Lower bounds from spin-reflection positivity for a C₁₂H₁₂ non-Kekulé diradical with one hexagon in the Pariser–Parr–Pople model

The molecule is C₁₂H₁₂, with the SMILES [CH2]C=Cc1cccc(C([CH2])=C)c1. Its 12 carbons, numbered in that order, have one π orbital each, and the 12 bonds are 1–2–…–10, 4–12, 8–12 and 9–11. The Hamiltonian is H = −t Σ hᵢⱼ + U Σ nᵢ↑nᵢ↓ + Σ Vᵢⱼ(nᵢ − 1)(nⱼ − 1), where hᵢⱼ = Σσ (c†ᵢσ cⱼσ + h.c.) hops along a bond. Here t = 2.4 eV and U = 11.26 eV. The geometry is idealized as flat, with bonds of 1.4 Å, regular rings, radial bonds from the rings and 120° angles in the chains; 1–2–3–4, 2–3–4–12 and 7–8–9–11 are trans. The last sum has each pair of atoms once. At r Å apart, Vᵢⱼ is Ohno's form U/√(1 + (Ur/14.4)²) rounded to 0.01 eV, which at the shortest distances gives 7.59 eV at 1.40 Å, 5.25 eV at 2.425 Å and 4.68 eV at 2.80 Å.

E(M) is the lowest energy of this finite lattice model with 12 π electrons and Sᶻ = M, that is, with total spin at least M. We certify these energies and the spin gap.

Bounds are rounded outwards (lower ones down, upper ones up), unless marked ≈. Differences and percentages come from the printed numbers, and errors marked < are rounded up.

Atoms 1, 3, 5, 7, 9 and 12 form one sublattice, against six in the other, and we start from half the difference, M = 0. Exchange particles and holes for the down spins, with a sign on one sublattice. A state becomes a 924×924 matrix W, indexed by the occupations a of six up electrons and b of six down holes. H acts as L(W) = TW + WT + D∘W, where T is the spinless hopping, ∘ multiplies entries, and D(a, b) = ½Σᵢⱼ Vᵢⱼ(aᵢ − bᵢ)(aⱼ − bⱼ) with Vᵢᵢ = 11.26 eV. Moving one electron from atom 1 to 2 costs D = 11.26 − 7.59 = 3.67 eV. The matrix V has no eigenvalue below 1.67 eV, so the cross term −a·Vb is minus a Gram matrix.

Replacing a Hermitian W by |W| can't raise that term and changes no other, so some lowest state has W₀ ⪰ 0 (Lieb). If W ≻ 0 and L(W) ⪰ eW, then E(0) tr(W₀W) = tr(W₀L(W)) ≥ e tr(W₀W). This matrix form of Barta's bound needs only 924×924 factorizations for 853,776 amplitudes. The Hückel levels are ±5.435, ±4.294, ±3.394, ±2.400, ±1.964 and 0 (twice) eV. W = 1 has L(W) = 2T, so the lowest six give e ≈ 2×(−17.487) = −34.974 eV. The best determinant found gives −23.80194 eV and a converged Lanczos vector −25.17086 eV. Errors below are measured from the latter, as shares of the correlation energy between the two, 1.36892 eV.

The matrix exp(−βT) is a projected spin-density-wave state, and multiplying its entries by exp(−gD), a Jastrow factor, keeps it positive (β and g are in 1/eV). With tr W² = 1 and δ = 10⁻⁷ added to the diagonal, the largest e and the Rayleigh quotient bracket E(0) (a dash is below −100):

β | g = 0 | g = 0.02 | g = 0.05 | g = 0.07 | g = 0.1
0.3 | [−35.1, −22.8] | [−27.7, −22.5] | [−27.0, −21.9] | [−27.3, −21.3] | [−27.8, −20.3]
0.5 | [–, −24.0] | [−71, −24.36] | [−29.1, −24.45] | [−26.15, −24.31] | [−26.7, −23.8]
0.7 | [–, −23.8] | [–, −24.41] | [−42, −24.84] | [−28.4, −24.92] | [−26.8, −24.75]
1.5 | [–, −23.2] | [–, −23.9] | [−73, −24.66] | [−57, −24.91] | [−44, −25.00]
3 | [–, −23.0] | [–, −23.8] | [–, −24.57] | [–, −24.85] | [–, −24.97]
10 | [–, −23.0] | [–, −23.8] | [–, −24.56] | [–, −24.84] | [–, −24.97]

The best lower bound here, at β = 0.5 and g = 0.07, errs by 72%, and the best upper bound, at β = 1.5 and g = 0.1, by 12%. The latter state's own lower bound is worse than that of W = 1. Lanczos vectors grown from W = 1 needn't be positive, so δ is tuned for their lower bounds.

steps | least eigenvalue of W | δ | E(0) ≥ | error | E(0) ≤ | error
4 | −0.03 | 0.1 | −30.00 | 353% | −19.997 | 378%
8 | −0.009 | 0.1 | −26.82 | 120% | −24.708 | 34%
12 | −0.005 | 0.03 | −28.22 | 223% | −25.138 | 2.4%
16 | −4×10⁻⁴ | 0.003 | −26.48 | 96% | −25.1690 | 0.14%
24 | −4×10⁻⁵ | 3×10⁻⁴ | −25.264 | 6.8% | −25.17084 | 0.0015%
32 | −3×10⁻⁶ | 3×10⁻⁵ | −25.1807 | 0.72% | −25.17086 | <0.0008%

After 100 Lanczos steps, W's eigenvalues begin 0.660, 0.654, 0.134, 0.128 and 0.118, and four of the 924 are below 10⁻⁷. With δ = 10⁻⁹ it proves −25.17087 ≤ E(0) ≤ −25.17086 eV, in 13 s. Other sectors go the same way.

M | size of W | free electrons | E(M) ≥ | E(M) ≤ | E(M) − E(M − 1)
0 | 924 | −34.974 | −25.1709 | −25.1708 | –
1 | 792 | −34.974 | −25.1424 | −25.1422 | [0.0284, 0.0287]
2 | 495 | −31.046 | −22.1005 | −22.1004 | [3.0417, 3.0420]
3 | 220 | −26.246 | −18.1994 | −18.1993 | [3.9010, 3.9012]
4 | 66 | −19.458 | −13.4818 | −13.4816 | [4.7175, 4.7178]
5 | 12 | −10.870 | −7.2556 | −7.2555 | [6.2260, 6.2263]
6 | 1 | 0.000 | 0.0000 | 0.0000 | [7.2555, 7.2556]

So the ground state is a singlet, and the lowest state of higher spin is 0.0284 to 0.0287 eV above it, against 0.000 eV for free electrons.